Grand potential of free fermions on the bisected hexagonal lattice with two types of bond at T = 1/2

The infinite bisected hexagonal lattice has sites A to F in each cell (r₁,r₂). With a bare letter meaning cell 0, the bonds of type 1 are the translates of A–B, A–C, A–E, A–E(0,−1), A–E(1,−1), A–F(0,−1), B–D(−1,0), C–D, D–E, D–E(1,0), D–E(1,−1) and D–F; those of type 2 are the translates of B–E, B–E(0,−1), C–E, C–E(1,−1), E–F and E–F(−1,0). Spinless fermions hop with the one-particle matrix h, whose elements are −2 on type 1 and −1 on type 2, with site energies −1 measured from the chemical potential. With Boltzmann's constant 1, bound W = −1/2 − T ln 2 − Ω, where Ω is the grand potential per site.

Bounds are rounded outwards (lower ones down, upper ones up), and the gaps between them come from the printed numbers.

Over h's eigenvalues ε, Ω = ⟨ε⟩/2 − T⟨ln 2cosh(ε/2T)⟩. So W is the mean of g(x) = (1/2) ln cosh(√x) over the spectrum of x = h². As a sum of T ln(1 + x/ν²) over Matsubara frequencies ν, g has derivatives of alternating sign. The absolute entries of h map the site weights (3, 2, 2, 3, 4, 2) to (39, 22, 22, 39, 52, 22), at most 13 times as much, so x ≤ 169.

Summing the squares in a row of hᵏ gives the diagonal of h²ᵏ.
At A and D, h²: 6×2² + 1² = 25; h⁴: 25² + 3×12² + 6×8² + 9×4² + 12×2² = 1633.
At B, C and F, h²: 2×2² + 3×1² = 11; h⁴: 11² + 2×10² + 2×8² + 4×5² + 2×4² + 8×2² + 6×1² = 619.
At E, h²: 6×2² + 7×1² = 31; h⁴: 31² + 6×10² + 6×9² + 6×8² + 6×4² = 2527; h⁶: 187² + 6×154² + 6×82² + 6×59² + 6×44² + 6×38² + 12×18² + 18×9² = 264121.

For k = 0, 1, …, the moments mₖ = ⟨xᵏ⟩ begin 1, 19, 1275, 126241, 14606187, 1826617369, 239004729153, 32208602489579. The means of (169 − x)xᵏ begin 150, 1936, 89234, 6728542, 641828234, 69693606208.

A Gauss, Radau or Lobatto rule replaces the spectrum by a few weighted nodes with the same moments up to order K, fixing none, one or both ends of x's range as nodes. The others are the roots of a polynomial that is orthogonal under the weight which vanishes at those ends. The rule integrates a Hermite interpolant of g, whose remainder has one sign, so rules with a node at 0 give lower bounds and the others upper bounds.
K = 1: Lobatto gives (150/169) g(0) + (19/169) g(169), so W ≥ 0.691.
   Gauss gives g(19), so W ≤ 1.833.
K = 2: Radau gives (914/1275) g(0) + (361/1275) g(1275/19), so W ≥ 1.061.
   Radau gives 0.9610 g(968/75) + 0.03904 g(169) ≈ 1.3935 + 0.2402, so W ≤ 1.634.
K = 3: Lobatto gives 0.6390 g(0) + 0.34174 g(46.092) + 0.01922 g(169) ≈ 0 + 1.0416 + 0.1183, so W ≥ 1.159.
   Gauss, from the roots of 457x² − 51008x + 386477, gives 0.8864 g(8.176) + 0.113625 g(103.439) ≈ 0.9615 + 0.5384, so W ≤ 1.500.
K = 4: Radau, from the roots of x² − 150.8x + 3475, gives 0.5424 g(0) + 0.3937 g(28.39) + 0.06392 g(122.4) ≈ 0 + 0.912 + 0.331, so W ≥ 1.243.
   Radau, from the roots of x² − 86.803x + 525.45, gives 0.8437 g(6.547) + 0.14583 g(80.256) + 0.01049 g(169) ≈ 0.7895 + 0.6027 + 0.0645, so W ≤ 1.457.

Gaps are relative to the last row's midpoint, W ≈ 1.36, and some odd K are skipped.
K | W ≥ | W ≤ | gap/W
5 | 1.272 | 1.415 | 11%
6 | 1.304 | 1.400 | 7.1%
7 | 1.317 | 1.384 | 4.9%
8 | 1.331 | 1.378 | 3.5%
10 | 1.344 | 1.368 | 1.8%
12 | 1.351 | 1.364 | 0.96%
14 | 1.3556 | 1.3616 | 0.44%
16 | 1.3574 | 1.3606 | 0.24%
18 | 1.3583 | 1.3600 | 0.13%
20 | 1.35881 | 1.35970 | 0.065%
These rules and 20 exact moments took 0.5 s. The high-temperature series begins 19/4 − 425/8 + 126241/90 − 82768393/1680 ≈ −47913, with growing terms. Over a range of T, K = 8 gives:
T | W ≥ | W ≤
2 | 0.82611 | 0.82624
1 | 1.1237 | 1.1307
1/2 | 1.331 | 1.378
1/4 | 1.444 | 1.541
1/8 | 1.500 | 1.628

Now reverse the hopping's sign on the bond A–E and its translates.
At A, h²: 6×2² + 1² = 25; h⁴: 25² + 12² + 3×8² + 13×4² + 12×2² = 1217.
At B and C, h²: 2×2² + 3×1² = 11; h⁴: 11² + 10² + 8² + 4×5² + 3×4² + 9×2² + 6×1² = 475.
At D, h²: 6×2² + 1² = 25; h⁴: 25² + 12² + 6×8² + 11×4² + 12×2² = 1377.
At E, h²: 6×2² + 7×1² = 31; h⁴: 31² + 4×10² + 2×9² + 5×8² + 6×4² + 2×2² + 4×1² = 1951.
At F, h²: 2×2² + 3×1² = 11; h⁴: 11² + 2×10² + 2×8² + 4×5² + 2×4² + 8×2² + 6×1² = 619.
The moments become 1, 19, 1019, 76641, 6601451, 606544089, …, first differing at m₂. With the same K for both models, it takes K = 7 to prove that this lowers Ω, by W ≥ 1.398 against the old bound, W ≤ 1.384.